Ranking seven arrangements of Li₄¹⁰⁺ at R = 0.8 bohr

Two electrons move in the continuum around fixed charges Z = 3, 3, 3 and 3. In atomic units Ĥ is the sum of h = −∇²/2 − ΣZ/r for each electron and the Coulomb energies among the electrons and among the centres. With R = 0.8, the shapes are:
(a) Li(1), Li(2), Li(3) and Li(4) lie on a line in that order, with spacing R (D∞h)
(b) Li(1), Li(2), Li(3) and Li(4) lie on a line in that order, with spacings R, 2R/3 and R (D∞h)
(c) Li(1), Li(2), Li(3) and Li(4) lie on a line in that order, with spacings R, 3R/2 and R (D∞h)
(d) Li(1), Li(2), Li(3) and Li(4) lie on a line in that order, with spacings R, 2R and R (D∞h)
(e) Li(2), Li(3) and Li(4) form an equilateral triangle, at a distance R from Li(1) at its centre (D3h)
(f) Li(1), Li(2), Li(3) and Li(4) go round a square of side R (D4h, in the xy plane, with Li(1) at (0.57, 0, 0))
(g) Li(1), Li(2), Li(3) and Li(4) form a regular tetrahedron of edge R (Td)
How are their lowest singlets and triplets ordered?

Bounds are rounded outwards (lower ones down, upper ones up). Widths come from the printed bounds.

Each shape's own Coulomb energy, and certified bounds on its lowest one-electron levels, are:

shape | centres' energy | lower bounds on the levels of h
(a) | 3·9/0.8 + 2·9/1.6 + 9/2.4 = 48.75 | 1σg −14.599, 1σu −12.787, 2σg −10.627
(b) | 9/0.5333 + 2·9/0.8 + 2·9/1.3333 + 9/2.1333 ≈ 57.1 | 1σg −16.816, 1σu −13.082, 2σg −11.214
(c) | 2·9/0.8 + 9/1.2 + 2·9/2 + 9/2.8 ≈ 42.214 | 1σg −12.776, 1σu −12.252, 2σg −9.838
(d) | 2·9/0.8 + 9/1.6 + 2·9/2.4 + 9/3.2 = 38.4375 | 1σg −11.884, 1σu −11.754, 2σg −9.123
(e) | 3·9/0.8 + 3·9/1.3856 ≈ 53.236 | 1a₁′ −15.897, 1e′ −12.251, 2a₁′ −10.046
(f) | 4·9/0.8 + 2·9/1.1314 ≈ 60.91 | 1a₁g −16.914, 1eu −13.524, 1b₁g −10.362
(g) | 6·9/0.8 = 67.5 | 1a₁ −18.475, 1t₂ −13.381, 2a₁ −8.430

The electrons' repulsion is positive, so filling those levels gives a lower bound, called bare. Bazley's bound restores part of the repulsion, by the Cauchy–Schwarz inequality 1/r₁₂ ≥ (Q r₁₂ Q)⁻¹ on a set Q of orbital pairs. Correlated Gaussians give the upper bound. If that lies below Bazley's bound ρ on the next level of the same symmetry (or a later one, if several are treated together), their residual, weighted by the inverse kinetic energy, gives a third lower bound (Temple and Lehmann). The lowest singlet has no node and so is totally symmetric, while for other spins the lower bounds are taken over every symmetry and Gaussians are tried in the likeliest. The leading configurations' weights are uncertified. Energies below include the centres' own, unrounded. Each enclosure's width is divided by the difference between the table's highest and lowest upper bounds, and braces group overlapping enclosures.

singlet | lowest found | bare | Bazley | best enclosure | width
(a) | ¹Σg⁺ (1σg)² 97% | 19.552 | 20.992 | [21.0907473, 21.0908198] | 0.00042%
(b) | ¹Σg⁺ (1σg)² 98% | 23.461 | 25.344 | [25.4793452, 25.4793731] | 0.00016%
(c) | ¹Σg⁺ (1σg)² 82% | 16.662 | 17.619 | [17.658464, 17.658701] | 0.0014%
(d) | ¹Σg⁺ (1σg)² 60% | 14.669 | 15.264 | [15.275564, 15.275723] | 0.00093%
(e) | ¹A₁′ (1a₁′)² 98% | 21.441 | 23.116 | [23.2247528, 23.2248434] | 0.00053%
(f) | ¹A₁g (1a₁g)² 99% | 27.081 | 28.615 | [28.6804242, 28.6804465] | 0.00013%
(g) | ¹A₁ (1a₁)² 99% | 30.550 | 32.271 | [32.3497367, 32.3497712] | 0.00020%

So (d) < (c) < (a) < (e) < (b) < (f) < (g), with (d) the lowest of these by at least 2.382741. Of 21 comparisons with the upper bounds, the bare bounds settle 21, Bazley's 21 and the best 21. Without the centres' energy the order is (g) < (f) < (b) < (e) < (a) < (c) < (d).

triplet | lowest found | bare | Bazley | best enclosure | width
(a) | ³Σu⁺ 1σg 1σu 99% | 21.364 | 22.248 | [22.2644269, 22.2644795] | 0.00024%
(b) | ³Σu⁺ 1σg 1σu over 99% | 27.195 | 28.262 | [28.2863397, 28.2864057] | 0.00031%
(c) | ³Σu⁺ 1σg 1σu over 99% | 17.186 | 17.821 | [17.8337566, 17.8338068] | 0.00023%
(d) | ³Σu⁺ 1σg 1σu over 99% | 14.799 | 15.278 | [15.2880187, 15.2880572] | 0.00018%
(e) | ³E′ 1a₁′ 1e′ over 99% | 25.087 | 26.121 | [26.143595, 26.144018] | 0.0020%
(f) | ³Eu 1a₁g 1eu over 99% | 30.471 | 31.555 | [31.5698575, 31.5698827] | 0.00012%
(g) | ³T₂ 1a₁ 1t₂ over 99% | 35.644 | 36.861 | [36.8818115, 36.8819039] | 0.00043%

So (d) < (c) < (a) < (e) < (b) < (f) < (g), with (d) the lowest of these by at least 2.5456994. Of 21 comparisons with the upper bounds, the bare bounds settle 21, Bazley's 21 and the best 21. Without the centres' energy the order is (g) < (f) < (b) < (e) < (a) < (c) < (d).